Four charged spinless bosons on a sphere around a monopole

Four charged spinless bosons move on a continuous sphere of radius R = 0.2 bohr, pierced evenly by three flux quanta (all Landau levels, no Zeeman term). In units of R and ħ²/mR², and with kinetic momenta π, H = Σ½πᵢ² + ΣV over six pairs, with V = 0.2/r along the chord r. E is the lowest level with L = 4.

Bounds are rounded outwards (lower ones down, upper ones up). Gaps come from the printed numbers.

Shells l = 3/2, 5/2, 7/2, 9/2, … have energies 0.75, 3.25, 6.75, 11.25, … This symmetry first occurs in the configuration (3/2)⁴, and has 1, 3, 5, 3, 4, 9, 2, … multiplets at kinetic energies 3, 5.5, 8, 9, 10.5, 11.5, 13, … So r ≤ 2 gives E ≥ 3 + 6 × 0.1 = 3.6.

In Legendre polynomials 1/r = ΣPₖ and r = 4/3 − (4/5)P₁ − (4/21)P₂ − (4/45)P₃ − … By exchange symmetry and angular momentum J, that state and the first of some other symmetries have these numbers of pairs.
pair | J | ⟨1/r⟩ = ⟨P₀⟩ + ⟨P₁⟩ + … | ⟨r⟩ | L = 4 | L = 3 | L = 2 | L = 6
(3/2)², symmetric | 1 | 1 − 11/25 + 1/25 + 3/175 = 108/175 | 176/105 | 11/5 | 3 | 18/5 | 0
(3/2)², symmetric | 3 | 1 + 9/25 + 1/25 + 1/1225 = 1716/1225 | 2288/2205 | 19/5 | 3 | 12/5 | 6
For L = 4, first order is 3 + 0.2 × (1.3577 + 5.3231), so E ≤ 4.337. Bazley's V ≥ Π(ΠV⁻¹Π)⁻¹Π, with Π projecting on this configuration, puts 1/⟨r⟩ for ⟨1/r⟩, giving 3 + 0.2 × (1.3125 + 3.6622) ≈ 3.995. The untouched levels start at 5.5, so E ≥ 3.994.

Projecting V + c on all products under a kinetic cut leaves the others above cut − 6c. For example 1/(V + 4.2) ≈ 0.228 − 0.00907P₁ − 0.00817P₂ − 0.00746P₃ − … Against Rayleigh–Ritz there, relative to the Coulomb shift 1.30:
cut | multiplets | c | lower | upper | gap | time
8 | 4 | 0.6 | 4.179 | 4.313 | 10% | 20 ms
10.5 | 12 | 1 | 4.214 | 4.304 | 6.9% | 60 ms
14 | 30 | 1.6 | 4.235 | 4.301 | 5.1% | 0.10 s
18.5 | 74 | 2.3 | 4.248 | 4.299 | 3.9% | 0.20 s
23.5 | 150 | 3.2 | 4.257 | 4.298 | 3.2% | 0.35 s
30 | 306 | 4.2 | 4.264 | 4.296 | 2.5% | 1.7 s
At the last cut c = 0 would give 4.215. Altogether 4.264 ≤ E ≤ 4.296. In the trial state's main configurations, the projected (and trial) state has weight 0.991 (0.989) in (3/2)⁴, 0.007 (0.008) in (3/2)³(5/2) and 0.001 (0.001) in (3/2)²(5/2)², and its pairs average P₁ ≈ 0.032 (0.029), P₂ ≈ 0.029 (0.027) and P₃ ≈ −0.003 (−0.004).

The same method encloses those other symmetries' lowest levels.
symmetry | first in | first order | lowest level | against E
L = 3 | (3/2)⁴ | 3 + 0.2 × (1.8514 + 4.2024) ≈ 4.211 | [4.146, 4.177] | 0.087 to 0.150 below
L = 2 | (3/2)⁴ | 3 + 0.2 × (2.2217 + 3.3620) ≈ 4.117 | [4.072, 4.101] | 0.163 to 0.224 below
L = 6 | (3/2)⁴ | 3 + 0.2 × (8.4049) ≈ 4.681 | [4.541, 4.592] | 0.245 to 0.328 above